Which excitation classes a density-matrix bound needs: nitrilimine (HCNNH), (6e, 6o)

The model geometry is C1, with these bond lengths in Å: C–N1 1.19; N1–N2 1.23; C–H1 1.06; N2–H2 1.00. Angles: C–N1–N2 180°, H1–C–N1 136°, H2–N2–N1 115°. Dihedral: H1–C–N2–H2 −98°. H is the Coulomb Hamiltonian of 6 electrons in the 6 natural orbitals of a singlet CASSCF/def2-SVP solution, with 8 inner orbitals kept full. This finite model is defined by its integrals in double precision, and its lower bounds say nothing about the continuum.

Orbitals (main atomic weights):
1: σ(C–H1); H1 1s 41%, C 2p 34%
2: π(C–N1); N1 2p 45%, C 2p 44%
3: mixed; C 2p 52%, N2 2p 22%
4: π*(C–N1, N1–N2); N1 2p 37%, C 2p 26%, N2 2p 23%
5: π*(C–N1); C 2p 55%, N1 2p 37%
6: σ*(C–H1); H1 1s 53%, C 2p 25%

The determinant Φ with occupations |222000⟩ lies at −147.6668 hartree. E is H's lowest singlet eigenvalue, in millihartree (mEh) from there, and −E will be called the correlation energy. If operators are sorted by whether each index is filled or empty in Φ, which classes tighten the lower bound?

Energy bounds are rounded outwards (lower ones down, upper ones up). The gaps and percentages that follow come from the printed numbers.

⟨H⟩ is linear in the one- and two-electron density matrices (the moments), so its minimum under conditions that every state obeys is a lower bound, here certified in interval arithmetic. The minimizing moments are called the optimum. With annihilators a, occupations n = a†a and their total N, ⟨B†B⟩ ≥ 0 for any linear combination B of monomials aa (D), a†a† (Q) or a†a (G). For aaa (T1) or a†aa (T2), the three-electron terms cancel in ⟨B†B + BB†⟩ ≥ 0. The moments are spin-invariant, and obey the sum rules ⟨X(N − 6)⟩ = ⟨XS_z⟩ = 0 for X = 1 or a†a.

Full CI (175 singlet functions) gives a state Ψ with the leading weights |222000⟩ 0.913, |220200⟩ 0.030, |211110⟩ 0.023, |202020⟩ 0.019, |022002⟩ 0.0051, |200220⟩ 0.0024 and occupations 1.982, 1.929, 1.908, 0.093, 0.073, 0.016. Ψ proves E ≤ −101.434 and is numerically exact, so a lower bound's gap to that is its own slack. DQG gives E ≥ −110.73 in 0.2 s, a gap of 9.296 mEh, or 9.2% of the correlation energy.

Write o for an annihilator on the filled orbitals 1, 2 and 3, and v for one on the empty 4, 5 and 6. The column Φ has ⟨B†B⟩, or ⟨B†B + BB†⟩, in Φ for a monomial B on distinct spin orbitals. Moments are uncertified. Barring one class of monomials from the B of DQG gives:
class | monomials | Φ | E ≥ without it | factor on the gap
oo (D) | C(6,2) = 15 | 1 | −113.48 | ×1.30
ov (D) | 6×6 = 36 | 0 | −111.51 | ×1.08
vv (D) | C(6,2) = 15 | 0 | −113.52 | ×1.30
o†o† (Q) | C(6,2) = 15 | 0 | −116.14 | ×1.58
o†v† (Q) | 6×6 = 36 | 0 | −111.82 | ×1.12
v†v† (Q) | C(6,2) = 15 | 1 | −116.13 | ×1.58
o†o (G) | 6×6 = 36 | 0 | −126.6 | ×2.71
o†v (G) | 6×6 = 36 | 0 | −405 | ×32.7
v†o (G) | 6×6 = 36 | 1 | −401 | ×32.2
v†v (G) | 6×6 = 36 | 0 | −132.9 | ×3.38

Without vv, the optimum violates D, for example on orbitals 3 [mixed], 4 [π*(C–N1, N1–N2)] and 6 [σ*(C–H1)]. Take B₁ = a₃↓a₃↑, B₂ = a₄↓a₄↑ and B₃ = a₆↓a₆↑.
rounded mean of | Ψ | optimum
B₁†B₁ = n₃↑n₃↓ | 0.941 | 0.940
B₂†B₂ = n₄↑n₄↓ | 0.033 | 0.038
B₃†B₃ = n₆↑n₆↓ | 0.006 | 0.008
B₁†B₂ = a†₃↑a†₃↓a₄↓a₄↑ | −0.173 | −0.192
B₁†B₃ = a†₃↑a†₃↓a₆↓a₆↑ | −0.005 | −0.033
B₂†B₃ = a†₄↑a†₄↓a₆↓a₆↑ | 0.002 | −0.011
For B = B₁ + 4B₂ + 3B₃, the last column gives ⟨B†B⟩ = 0.940 + 16×0.038 + 9×0.008 − 8×0.192 − 6×0.033 − 24×0.011 = −0.378, against 0.157 in Ψ.

Without o†o†, the optimum violates Q, for example on orbitals 1 [σ(C–H1)], 3 [mixed] and 4 [π*(C–N1, N1–N2)]. Take B₁ = a†₄↑a†₄↓, B₂ = a†₃↑a†₃↓ and B₃ = a†₁↑a†₁↓.
rounded mean of | Ψ | optimum
B₁†B₁ = (1−n₄↑)(1−n₄↓) = 1 − n₄↑ − n₄↓ + n₄↑n₄↓ | 0.941 | 0.940
B₂†B₂ = (1−n₃↑)(1−n₃↓) = 1 − n₃↑ − n₃↓ + n₃↑n₃↓ | 0.034 | 0.035
B₃†B₃ = (1−n₁↑)(1−n₁↓) = 1 − n₁↑ − n₁↓ + n₁↑n₁↓ | 0.007 | 0.010
B₁†B₂ = a₄↓a₄↑a†₃↑a†₃↓ = a†₃↑a†₃↓a₄↓a₄↑ | −0.173 | −0.191
B₁†B₃ = a₄↓a₄↑a†₁↑a†₁↓ = a†₁↑a†₁↓a₄↓a₄↑ | −0.019 | −0.068
B₂†B₃ = a₃↓a₃↑a†₁↑a†₁↓ = a†₁↑a†₁↓a₃↓a₃↑ | 0.004 | −0.005
For B = B₁ + 3B₂ + 2B₃, the last column gives ⟨B†B⟩ = 0.940 + 9×0.035 + 4×0.010 − 6×0.191 − 4×0.068 − 12×0.005 = −0.183, against 0.209 in Ψ.

Without o†v, the optimum violates G, for example on orbitals 2 [π(C–N1)], 3 [mixed], 4 [π*(C–N1, N1–N2)] and 5 [π*(C–N1)]. Take B₁ = a†₅↓a₂↓, B₂ = a†₃↑a₄↑ and B₃ = a†₂↑a₅↑.
rounded mean of | Ψ | optimum
B₁†B₁ = n₂↓(1−n₅↓) = n₂↓ − n₂↓n₅↓ | 0.961 | 0.848
B₂†B₂ = (1−n₃↑)n₄↑ = n₄↑ − n₃↑n₄↑ | 0.043 | 0.152
B₃†B₃ = (1−n₂↑)n₅↑ = n₅↑ − n₂↑n₅↑ | 0.033 | 0.151
B₁†B₂ = a†₂↓a₅↓a†₃↑a₄↑ = −a†₂↓a†₃↑a₅↓a₄↑ | 0.088 | 0.355
B₁†B₃ = a†₂↓a₅↓a†₂↑a₅↑ = a†₂↑a†₂↓a₅↓a₅↑ | −0.143 | −0.354
B₂†B₃ = a†₄↑a₃↑a†₂↑a₅↑ = −a†₂↑a†₄↑a₅↑a₃↑ | −0.028 | 0.002
For B = B₁ − B₂ + B₃, the last column gives ⟨B†B⟩ = 0.848 + 0.152 + 0.151 − 2×0.355 − 2×0.354 − 2×0.002 = −0.271, against 0.631 in Ψ.

Now add one three-index class to DQG. An eigenvalue is the least value of a condition's mean square over B with coefficients of norm 1, here at the DQG optimum (– if above −10⁻⁵).
class | monomials | Φ | eigenvalue | E ≥ | gap closed
ooo (T1) | C(6,3) = 20 | 1 | – | −110.73 | 0%
oov (T1) | C(6,2)×6 = 90 | 0 | −0.0090 | −107.59 | 34%
ovv (T1) | 6×C(6,2) = 90 | 0 | −0.0061 | −108.21 | 27%
vvv (T1) | C(6,3) = 20 | 1 | – | −110.73 | 0%
o†oo (T2) | 6×C(6,2) = 90 | 0 | −0.0036 | −110.34 | 4.2%
o†ov (T2) | 6×6×6 = 216 | 0 | −0.0099 | −107.33 | 37%
o†vv (T2) | 6×C(6,2) = 90 | 1 | – | −110.73 | 0%
v†oo (T2) | 6×C(6,2) = 90 | 1 | – | −110.73 | 0%
v†ov (T2) | 6×6×6 = 216 | 0 | −0.0094 | −108.55 | 23%
v†vv (T2) | 6×C(6,2) = 90 | 0 | – | −110.73 | 0%

Within o†ov, the DQG optimum violates T2, for example on orbitals 2 [π(C–N1)], 3 [mixed] and 4 [π*(C–N1, N1–N2)]. Take B₁ = a†₂↑a₄↑a₃↑ and B₂ = a†₂↓a₄↓a₃↑ (braces are anticommutators).
rounded mean of | Ψ | DQG
{B₁†, B₁} = (1−n₂↑)n₃↑n₄↑ + n₂↑(1−n₃↑)(1−n₄↑) = n₂↑ − n₂↑n₃↑ − n₂↑n₄↑ + n₃↑n₄↑ | 0.0047 | 0.0045
{B₂†, B₂} = (1−n₂↓)n₃↑n₄↓ + n₂↓(1−n₃↑)(1−n₄↓) | 0.0070 | 0.0026
{B₁†, B₂} = −[n₃↑ + (1−n₃↑)]a†₂↓a†₄↑a₄↓a₂↑ = −a†₂↓a†₄↑a₄↓a₂↑ | −0.0035 | −0.0070
In the last column the cross term's size exceeds the Cauchy–Schwarz limit √(0.0045×0.0026) = 0.0034. For B = B₁ + B₂, ⟨B†B + BB†⟩ = 0.0045 + 0.0026 − 2×0.0070 = −0.0069, against 0.0047 in Ψ. Alone, this 2×2 block gives E ≥ −110.62, closing 1.2% of the gap.

Two classes in the same B also bring their cross terms. The best six of the 21 pairs within T1 or T2:
pair | their separate shares | E ≥ | gap closed
oov with ovv | 34% and 27% | −105.59 | 55%
o†ov with v†ov | 37% and 23% | −105.98 | 51%
o†ov with v†oo | 37% and 0% | −106.38 | 47%
ooo with ovv | 0% and 27% | −106.46 | 46%
oov with vvv | 34% and 0% | −106.49 | 46%
o†oo with v†ov | 4.2% and 23% | −106.57 | 45%

Across oov and ovv, the DQG optimum violates T1, for example on orbitals 1 [σ(C–H1)], 4 [π*(C–N1, N1–N2)] and 6 [σ*(C–H1)]. Take B₁ = a₆↑a₁↓a₁↑ and B₂ = a₆↑a₄↓a₁↑.
rounded mean of | Ψ | DQG
{B₁†, B₁} = n₁↑n₁↓n₆↑ + (1−n₁↑)(1−n₁↓)(1−n₆↑) = 1 − n₁↑ − n₁↓ − n₆↑ + n₁↑n₁↓ + n₁↑n₆↑ + n₁↓n₆↑ | 0.00130 | 0.00143
{B₂†, B₂} = n₁↑n₄↓n₆↑ + (1−n₁↑)(1−n₄↓)(1−n₆↑) | 0.00157 | 0.00008
{B₁†, B₂} = [n₁↑n₆↑ − (1−n₁↑)(1−n₆↑)]a†₁↓a₄↓ = −(1 − n₁↑ − n₆↑)a†₁↓a₄↓ | 0.00007 | 0.00058
In the last column the cross term's size exceeds the Cauchy–Schwarz limit √(0.00143×0.00008) = 0.00034. For B = B₁ − 2B₂, ⟨B†B + BB†⟩ = 0.00143 + 4×0.00008 − 4×0.00058 = −0.00057, against 0.00730 in Ψ. Alone, this 2×2 block gains next to nothing.

Across o†ov and v†ov, the DQG optimum violates T2, for example on orbitals 1 [σ(C–H1)], 4 [π*(C–N1, N1–N2)] and 6 [σ*(C–H1)]. Take B₁ = a†₄↓a₆↑a₁↑ and B₂ = a†₁↓a₆↑a₁↑.
rounded mean of | Ψ | DQG
{B₁†, B₁} = n₁↑(1−n₄↓)n₆↑ + (1−n₁↑)n₄↓(1−n₆↑) = n₄↓ − n₁↑n₄↓ + n₁↑n₆↑ − n₄↓n₆↑ | 0.00095 | 0.00133
{B₂†, B₂} = n₁↑(1−n₁↓)n₆↑ + (1−n₁↑)n₁↓(1−n₆↑) | 0.00122 | −0.00002
{B₁†, B₂} = −[n₁↑n₆↑ − (1−n₁↑)(1−n₆↑)]a†₁↓a₄↓ = (1 − n₁↑ − n₆↑)a†₁↓a₄↓ | −0.00007 | −0.00058
The last column's −0.00002 for B₂ is already impossible, and the cross term makes it worse. For B = B₁ + 2B₂, ⟨B†B + BB†⟩ = 0.00133 − 4×0.00002 − 4×0.00058 = −0.00107, against 0.00555 in Ψ. Alone, this 2×2 block gives E ≥ −110.71, closing 0.2% of the gap.

From the best pair, classes are added according to the eigenvalue that they expose at the last optimum.
added | eigenvalue | spin-adapted operators | E ≥ | gap over −E | DQG gap closed | seconds
oov, ovv | −0.0094 | 72 | −105.59 | 4.1% | 55% | 0.3
ooo | −0.0034 | 81 | −104.45 | 3.0% | 68% | 0.3
vvv | −0.00041 | 90 | −104.19 | 2.7% | 70% | 0.3
o†ov | −0.00033 | 171 | −104.17 | 2.7% | 71% | 0.4
v†oo, v†vv | −0.0013 | 243 | −103.69 | 2.2% | 76% | 0.4
v†ov | −0.0021 | 324 | −103.048 | 1.6% | 83% | 0.9
o†vv | −0.00032 | 360 | −102.735 | 1.3% | 86% | 1.0
o†oo | −0.00048 | 396 | −102.255 | 0.81% | 91% | 1.3

With 18% of the operators, oov and ovv bring 61% of what all of T1 and T2 bring.